Two electrons and a fixed charge of −0.5 in a trap, lowest ¹Pᵉ state: finding a lower bound with a short, complete proof

Electrons 1 and 2 move around a fixed centre of charge −0.5. Their distances from it are a and b, and from each other u, and ∇ acts on the coordinates of both. A harmonic trap of frequency 0.15 pulls both towards the centre. E is the lowest level with orbital angular momentum 1 and even parity whose spatial wave function is symmetric in 1 and 2. In atomic units
  H = −∇²/2 + V, with V = 1/(2a) + 1/(2b) + 1/u + 9a²/800 + 9b²/800.
A large variational calculation gives a computed E, which guides the searches but is not used in the proofs. The task is to prove a lower bound without a basis set, and to find an upper bound.

Use Hylleraas's coordinates s = a + b, t = a − b and u. Let p = ab, and let c = (a² + b² − u²)/(2ab) be the cosine of the angle at the centre. So V = 1/u + s/(2p) + 9s²/1600 + 9t²/1600, and the configurations are |t| ≤ u ≤ s. The Cartesian coordinates x₁, y₁, x₂, y₂ are measured from the centre. The lowest state with angular momentum 0 about the z axis is unique and has no nodes beyond those that its symmetry forces, so it is χ times a function of s, t and u that is even in t, where χ = (x₁y₂ − y₁x₂)st. As ∇²χ = 0, ∇²(χf) = χΔf, where Δf = ∇²f + 2∇χ·∇f/χ. Then
  |∇s|² = 2, |∇t|² = 2, |∇u|² = 2, ∇s·∇t = 0, ∇s·∇u = s(1 − c)/u, ∇t·∇u = t(1 + c)/u, Δs = 4/s + 4s/p, Δt = 4/t − 4t/p, Δu = 12/u.

The local energy of φ = χ exp(−S) is
  W = Hφ/φ = V + ΔS/2 − |∇S|²/2.
For any state ψ of this form, integration by parts gives ⟨ψ|H − W|ψ⟩ = ∫|∇ψ − ψ∇φ/φ|²/2 ≥ 0, so E ≥ inf W (Barta's inequality). Here S must be finite inside the region. It may have cusps, but no kink across a surface, which would add a delta function to W. To be checked by hand, the proof must be short, so allow at most 45 terms in the numerator of W minus a constant, as one fraction in s, t and u. Limits are for ε → 0⁺. Proved bounds are rounded outwards.

A beam search adds simple terms to S one at a time, within that limit, with constants sized from the variational calculation. At each step it keeps up to three forms of S, judged by their gap to the computed E and the length of the numerator, and in all it tries about 140. The steps below retrace the start of the winning form, and show in hindsight that all but the last fall short of the final bound. Each new term is compared with others that are picked afterwards, from those that do clearly worse, or from the best few of those that are too long for the search.

Start with S = αs + β(a² + b²), for which
  W = 2α/s + 1/u + 10β + 2βa/s + 2βa/t + 2βb/s − 2βb/t + (4α + 1)s/(2p) + 9s²/1600 + 9t²/1600 − (α + βa + βb)² − (βa − βb)².
A search over simple configurations finds a few that bound inf W from above.
  At s = 2/ε, t = 1/ε, u = 2/ε (both far away, in line on opposite sides of the centre), ε²W tends to C₁ = 9/320 − 5β², which must not be negative.
  At s = 10, t = 0, u = 10 (in line on opposite sides of the centre), W is W₁ = −α² − 20αβ − 100β² + α + 14β + 69/80.
So inf W ≤ W₁ + 5C₁ = −α² − 20αβ − 125β² + α + 14β + 321/320 = 2261/1600 − (2α + 20β − 1)²/4 − (25β − 2)²/25. Whatever the coefficients, that is at most 1.414.

Some candidates for a term γf, with all the coefficients optimized (computed):
  f | terms in the numerator | best γ | inf W
  t²u/s | 22 | no gain (meaning under about 1% of what is left to gain)
  s² | 11 | no gain
  ln(200 + s² + t²) | 33 | 0.71 | 1.414
  u²/(10 + s)³ | 67 | −32 | 1.426
  ln(10 + u) | 27 | −1.4 | 1.431
Another candidate within the limit, ln(20 + s + u), does better at this step. But the winning form has f = ln(10 + u), for which Δf = 12/(u(10 + u)) − 2/(10 + u)², so that S = αs + β(a² + b²) + γ ln(10 + u).
The winning form has one more term, t²/s, which raises inf W to about 1.4541 (computed). But no short proof is found beyond this step, so stop here.
This step's optimum has α ≈ −0.0841, β ≈ 0.0750 and γ ≈ −1.37. To leave room to round the coefficients, aim for E ≥ 1.43. No short proof of that is found, so settle for E ≥ 1.42.

Round the coefficients to fractions one at a time, optimizing the rest again. Repeat with larger denominators, and keep the shortest proof found. With S = −s/10 + 3(a² + b²)/40 − 11 ln(10 + u)/8,
  ∂S/∂s = −1/10 + 3a/40 + 3b/40
  ∂S/∂t = 3a/40 − 3b/40
  ∂S/∂u = −11/(8(10 + u))
  ΔS = −2/(5s) + 3/2 + 3a/(10s) + 3a/(10t) + 3b/(10s) − 3b/(10t) − 2s/(5p) − 33/(2u(10 + u)) + 11/(4(10 + u)²)
Multiply W − 1.42 by D = 1600su(10 + u)²(s² − t²), which is positive, one part at a time:
  D(V − 1.42) = 160000s³ + 320000s²u − 160000st² − 195200s³u + 64000s²u² + 195200st²u − 43840s³u² + 3200s²u³ + 43840st²u² + 900s⁵u − 2272s³u³ − 900st⁴u + 2272st²u³ + 180s⁵u² − 180st⁴u² + 9s⁵u³ − 9st⁴u³
  DΔS/2 = −132000s³ − 160000s²u + 132000st² + 32000t²u + 157000s³u − 32000s²u² − 157000st²u + 6400t²u² + 33600s³u² − 1600s²u³ − 33600st²u² + 320t²u³ + 1680s³u³ − 1680st²u³
  D|∇S|²/2 = su(10 + u)²(3s − 4)²(s² − t²) − 110s²(10 + u)(3s − 4)(u² − t²) + 9st²u(10 + u)²(s² − t²) − 330st²(10 + u)(s² − u²) + 3025su(s² − t²)
    = 4625s³u − 4400s²t² + 4400s²u² − 4625st²u − 2400s⁴u − 2980s³u² + 1960s²t²u + 440s²u³ + 2980st²u² + 900s⁵u − 480s⁴u² − 314s³u³ + 480s²t²u² − 900st⁴u + 314st²u³ + 180s⁵u² − 24s⁴u³ + 24s²t²u³ − 180st⁴u² + 9s⁵u³ − 9st⁴u³
  N = D(W − 1.42) = 28000s³ + 160000s²u − 28000st² + 32000t²u − 42825s³u + 4400s²t² + 27600s²u² + 42825st²u + 6400t²u² + 2400s⁴u − 7260s³u² − 1960s²t²u + 1160s²u³ + 7260st²u² + 320t²u³ + 480s⁴u² − 278s³u³ − 480s²t²u² + 278st²u³ + 24s⁴u³ − 24s²t²u³
W is lowest near s = 7.7, t = 0, u = 7.7, so try simple squares, including some that are small there, along with factors that can't be negative in any configuration, and choose among them by linear programming:
  N = 80u(29 + 6u)(8 − s)²(s² − t²) + 24u³(6 − s)²(s² − t²) + 410s(7 − u)²(s² − t²) + 230s²u(7 − u)² + 5s(1582 + 7u + 2u² + 2u³)(s² − t²) + 250s²u + 180480t²u + 4400s²t² + 100s²u² + 37120t²u² + 80s⁴u + 360s²t²u + 66s²u³ + 1184t²u³
In the final forms, every term is a product of squares and of factors that are nonnegative in the allowed ranges, so W ≥ 1.42 everywhere, and E ≥ 1.42.

For an upper bound, try ψ = χP exp(−S), with S = αs and P a polynomial. With the parameters optimized (computed), a constant polynomial gives 1.6719. Add up to three more terms, one at a time, for as long as each closes at least 5% of the gap to the computed E and leaves the working short.
For the first of them, nine candidates are tried. The best, and a few of those that do clearly worse, would give:
  s²: 1.6288
  t²: 1.5728
  s: 1.6324
Keep t².
The other eight are tried for the next term, and are listed in the same way:
  u: 1.5418
  s: 1.5121
  s²: 1.5227
Keep s.
The other seven are tried for the next term, and are listed in the same way:
  u: 1.5095
  s²: 1.5090
  st²: 1.5097
  u²: 1.5112
  t²u: 1.5121
Keep s².

Take S = 4s/5 and P = 114 + 2t² − 36s + s². By the variational principle E ≤ ⟨WP² + |∇P|²/2⟩/⟨P²⟩, where ⟨X⟩ is the mean of X with weight |χ|² exp(−2S). Here
  W = V + ΔS/2 − |∇S|²/2 = 8/(5s) + 1/u − 16/25 + 21s/(10p) + 9s²/1600 + 9t²/1600
  P² = 12996 − 8208s + 1524s² + 456t² − 72s³ − 144st² + s⁴ + 4s²t² + 4t⁴
  |∇P|²/2 = 1296 − 144s + 4s² + 16t²
The volume element times |χ|² is proportional to s²t²u(s² − t²)(s² − u²)(u² − t²), with t from 0 to u, u from 0 to s and s from 0 to ∞. Every integral is then a sum of ∫sˡtᵐuⁿ exp(−ks) = (l + m + n + 2)!/((m + 1)(m + n + 2)kˡ⁺ᵐ⁺ⁿ⁺³).
With the exact means, ⟨P²⟩ ≈ 7944.70 and ⟨WP² + |∇P|²/2⟩ ≈ 11991.3, which proves E ≤ 1.5094.

Together, 1.42 ≤ E ≤ 1.5094, a window of 0.0894.